Bottom of the lowest band, from local energies, in a face-centred cubic lattice with space group F23

A particle in the infinite continuum has H = −∇² + V, where

V = −2 C₁ + 1.5 C₂ + 0.3 C₃ + 0.2 C₄
C₁ = cos x cos y cos z
C₂ = sin x sin y sin z
C₃ = cos 2x + cos 2y + cos 2z
C₄ = cos(4x + 2y) + cos(4x − 2y) + cyclic

Lengths are in units of a/2π and energies of (2πħ/a)²/2m, for a cube of side a. Reciprocal vectors G = (h, j, l) have integer entries that are all even or all odd, and |G|² = h² + j² + l². Bound the least energy E₀, which is measured from V's mean. “+ cyclic” adds the two images, under x → y → z → x, of all the terms before it in its sum.

Bounds are rounded outwards (lower ones down, upper ones up). Percentages come from the printed numbers.

Term by term V ≥ −(2×1 + 1.5×1 + 0.3×3 + 0.2×6) = −5.6, and subdividing the cell proves V ≥ v = −3.61. To improve on E₀ ≥ −3.61, write H = (∇ + ∇S)†·(∇ + ∇S) + ε, with S real and periodic. Here ε = V + ∇²S − |∇S|² is the local energy of exp(−S). The first term is nonnegative and annihilates exp(−S), so min ε ≤ E₀ ≤ max ε (Barta).

Build S from C₁, C₂, C₃ and C₄. Each symmetrized wave C below has −∇²C = tC, so its coefficient in ∇Cᵢ·∇Cⱼ is that in CᵢCⱼ times (tᵢ + tⱼ − t)/2.

wave | t | size at most
C₁ | 3 | 1
C₂ | 3 | 1
C₃ | 4 | 3
C₄ | 20 | 6
C₅ = cos(2x + 2y) + cos(2x − 2y) + cyclic | 8 | 6
C₆ = cos 3x cos y cos z + cyclic | 11 | 3
C₇ = sin 3x sin y sin z + cyclic | 11 | 3
C₈ = cos 2x cos 2y cos 2z | 12 | 1
C₉ = sin 2x sin 2y sin 2z | 12 | 1
C₁₀ = cos 4x + cos 4y + cos 4z | 16 | 3
C₁₁ = cos 3x cos 3y cos z + cyclic | 19 | 3
C₁₂ = sin 3x sin 3y sin z + cyclic | 19 | 3
C₁₃ = cos 4x cos 2y cos 2z + cyclic | 24 | 3
C₁₄ = cos 5x cos y cos z + cyclic | 27 | 3
C₁₅ = sin 5x sin y sin z + cyclic | 27 | 3
C₁₆ = cos(4x + 4y) + cos(4x − 4y) + cyclic | 32 | 6
C₁₇ = cos 5x cos 3y cos z + cyclic | 35 | 3
C₁₈ = sin 5x sin 3y sin z + cyclic | 35 | 3
C₁₉ = cos(6x + 2y) + cos(6x − 2y) + cyclic | 40 | 6
C₂₀ = cos 6x cos 2y cos 4z + cyclic | 56 | 3
C₂₁ = cos 8x + cos 8y + cos 8z | 64 | 3
C₂₂ = cos(8x + 4y) + cos(8x − 4y) + cyclic | 80 | 6

C₁² = 1/8 + (1/8) C₃ + (1/16) C₅ + (1/8) C₈, so |∇C₁|² = 3/8 + (1/8) C₃ − (1/16) C₅ − (3/8) C₈
C₁C₂ = (1/8) C₉, so ∇C₁·∇C₂ = −(3/8) C₉
C₁C₃ = (3/2) C₁ + (1/2) C₆, so ∇C₁·∇C₃ = 3 C₁ − C₆
C₁C₄ = (1/2) C₆ + (1/2) C₁₁ + (1/2) C₁₄ + (1/2) C₁₇, so ∇C₁·∇C₄ = 3 C₆ + C₁₁ − C₁₄ − 3 C₁₇
C₂² = 1/8 − (1/8) C₃ + (1/16) C₅ − (1/8) C₈, so |∇C₂|² = 3/8 − (1/8) C₃ − (1/16) C₅ + (3/8) C₈
C₂C₃ = −(3/2) C₂ + (1/2) C₇, so ∇C₂·∇C₃ = −3 C₂ − C₇
C₂C₄ = (1/2) C₇ − (1/2) C₁₂ − (1/2) C₁₅ + (1/2) C₁₈, so ∇C₂·∇C₄ = 3 C₇ − C₁₂ + C₁₅ − 3 C₁₈
C₃² = 3/2 + C₅ + (1/2) C₁₀, so |∇C₃|² = 6 − 2 C₁₀
C₃C₄ = (1/2) C₅ + C₁₀ + 2 C₁₃ + (1/2) C₁₆ + (1/2) C₁₉, so ∇C₃·∇C₄ = 4 C₅ + 4 C₁₀ − 2 C₁₆ − 4 C₁₉
C₄² = 3 + C₁₀ + 4 C₁₃ + 4 C₂₀ + C₂₁ + (1/2) C₂₂, so |∇C₄|² = 60 + 12 C₁₀ + 32 C₁₃ − 32 C₂₀ − 12 C₂₁ − 10 C₂₂

For S = s₁C₁ + s₂C₂ + s₃C₃ + s₄C₄, ε has mean −0.375 s₁² − 0.375 s₂² − 6 s₃² − 60 s₄², and its terms include C₁ times −2 − 3 s₁ − 6 s₁s₃, C₂ times 1.5 − 3 s₂ + 6 s₂s₃, C₃ times 0.3 − 4 s₃ − 0.125 s₁² + 0.125 s₂² and C₄ times 0.2 − 20 s₄.

The coefficients −2/3, 0.5, 0.075 and 0.01 would make ∇²S cancel V. Tuned for a term-by-term estimate, S = −0.58 C₁ + 0.58 C₂ + 0.075 C₃ + 0.01 C₄ gives
ε = −0.29205 + 0.001 C₁ + 0.021 C₂ + 0.03605 C₅ − 0.0522 C₆ + 0.0522 C₇ − 0.2523 C₉ + 0.00405 C₁₀ + 0.0116 C₁₁ + 0.0116 C₁₂ − 0.0032 C₁₃ − 0.0116 C₁₄ − 0.0116 C₁₅ + 0.003 C₁₆ − 0.0348 C₁₇ + 0.0348 C₁₈ + 0.006 C₁₉ + 0.0032 C₂₀ + 0.0012 C₂₁ + 0.001 C₂₂.
The waves add up to at most 1.2468 in size, so E₀ ≥ −1.539.

Tuned for the true minimum, S = −0.49 C₁ + 0.51 C₂ + 0.065 C₃ + 0.008 C₄ gives
ε = −0.216765 − 0.3389 C₁ + 0.1689 C₂ + 0.0425 C₃ + 0.04 C₄ + 0.0271025 C₅ − 0.04018 C₆ + 0.04182 C₇ − 0.0075 C₈ − 0.187425 C₉ + 0.003522 C₁₀ + 0.00784 C₁₁ + 0.00816 C₁₂ − 0.002048 C₁₃ − 0.00784 C₁₄ − 0.00816 C₁₅ + 0.00208 C₁₆ − 0.02352 C₁₇ + 0.02448 C₁₈ + 0.00416 C₁₉ + 0.002048 C₂₀ + 0.000768 C₂₁ + 0.00064 C₂₂.
Subdivision proves −0.456 ≤ ε ≤ 0.90 everywhere.

Since min ε is concave in S, it can be maximized numerically, and then proved by subdivision. The listed waves join S in order of their terms' sizes in the last ε above. The shortfall is measured from the upper end of −0.2782 ≤ E₀ ≤ −0.2781, which Ritz's method and a Schur complement give in 477 fully symmetric functions (the ground state is positive, so it has that symmetry).

waves in S | rounded coefficients of C₁, C₂, C₃, C₄ | E₀ ≥ | relative shortfall | time
C₁, C₂, C₃ and C₄ | −0.49, 0.51, 0.066, 0.008 | −0.454 | 63% | 1.6 s
+ C₅, C₉ | −0.53, 0.55, 0.067, 0.010 | −0.362 | 30% | 4.3 s
+ C₆, C₇, C₁₈ | −0.54, 0.56, 0.069, 0.010 | −0.327 | 18% | 0.7 s
+ C₁₁, C₁₂, C₁₅, C₁₇, C₁₉ | −0.55, 0.56, 0.069, 0.010 | −0.300 | 7.9% | 1.1 s
+ C₈, C₁₀, C₁₃, C₁₄, C₁₆, C₂₀, C₂₁, C₂₂ | −0.55, 0.56, 0.070, 0.010 | −0.295 | 6.1% | 1.5 s

The dual of the first row minimizes the energy over densities subject only to the uncertainty relation ⟨−∇²⟩ ≥ (9/4) ⟨C₁⟩²/⟨3/8 + (1/8) C₃ − (1/16) C₅ − (3/8) C₈⟩ and those for other mixtures of C₁, C₂, C₃ and C₄. These means are uncertified:

mean of | relaxed density | ground state
C₁ | 0.18 | 0.11
C₂ | −0.22 | −0.16
C₃ | −0.28 | −0.24
C₄ | −0.13 | −0.07
−∇² | 0.35 | 0.26

Second-order perturbation theory gives −2²×(1/8)/3 − 1.5²×(1/8)/3 − 0.3²×(3/2)/4 − 0.2²×3/20 ≈ −0.3002, which is provably too low, by about 7.9% of |E₀|.